Proving the ground-state spin of a six-site cluster with 10 bonds as a hopping varies

The six sites have one orbital each, and the 10 bonds are 1–2–3–4–5, 1–4, 1–5, 1–6, 2–4, 2–5 and 3–5. The Hamiltonian is H = −t Σ hᵢⱼ + U Σ nᵢ↑nᵢ↓ + V Σ (nᵢ − 1)(nⱼ − 1), where hᵢⱼ = Σσ (c†ᵢσ cⱼσ + h.c.) hops along a bond. Here t = −1, U = 8 and V = 2 on the bonds, so energies are in units of |t|.

Let H(λ) be this Hamiltonian with the hopping on 1–2, 1–4 and 1–5 multiplied by λ. E(S) is the finite model's lowest energy with six electrons and total spin S. Which spin is lowest at each point of 0.8 ≤ λ ≤ 1.6?

Lower bounds are rounded down, intervals where the spin is proved are rounded inwards, and those that contain a crossing outwards. Percentages come from the printed intervals.

Values on a grid prove nothing in between, but each E is a minimum of functions linear in λ, and so is concave. It therefore lies above the chord through any two lower bounds, between their points, and below the straight line ⟨H(λ)⟩ of any one trial state, whose slope is that state's hopping energy on the scaled bonds per unit λ. The lower bounds below come from verified Cholesky factorizations (the numbers of multiplets are 175 for S = 0 and 189 for S = 1; 0.1 s in all), and the lines from the lowest state at each point, rounded upwards.

λ | E(0) ≥ | line above E(0) | E(1) ≥ | line above E(1) | other spins ≥
0.8 | −2.5213 | −1.9553 − 0.7074λ | −2.2904 | −1.3617 − 1.1607λ | −1.5822
1.15 | −2.8302 | −1.601 − 1.0688λ | −2.8172 | −0.7239 − 1.8202λ | −2.2108
1.2 | −2.8851 | −1.5329 − 1.1267λ | −2.9102 | −0.6325 − 1.898λ | −2.3241
1.6 | −3.5774 | 0.4253 − 2.5016λ | −3.7736 | 0.037 − 2.3815λ | −3.3398

The lines above E(1) from λ = 1.2 and 1.6 meet at λ ≈ 1.3847, at a height of −3.2607. The nearest rival chord, under E(0), is at −3.2048 there and clears both ends too, so S = 1 on that whole interval. Between λ = 1.15 and 1.2, the chord under E(1) minus the line −1.601 − 1.0688λ above E(0) goes from 0.01292 to −0.02664, which gives S = 0 from 1.15 up to 1.1663. Between λ = 1.2 and 1.15, the chord under E(0) minus the line −0.6325 − 1.898λ above E(1) goes from 0.0250 to −0.0150, which gives S = 1 from 1.2 down to 1.169. The points were chosen one at a time, each near the middle of a long stretch that was still open. Using every interval's chords and the lines from its two ends, they decide this much:

point added | proved | share of the range left open
0.8 and 1.6 | S = 0 on (0.8, 1.001); S = 1 on (1.416, 1.6) | 52%
1.2 | S = 0 on (0.8, 1.14); S = 1 on (1.175, 1.6) | 4.4%
1.15 | S = 0 on (0.8, 1.1663); S = 1 on (1.1681, 1.6) | 0.23%

The singlet and the triplet cross somewhere in 1.1663 ≤ λ ≤ 1.1681. At λ = 1.15 their lines' slopes are −1.0688 and −1.8202, so raising λ favours the triplet.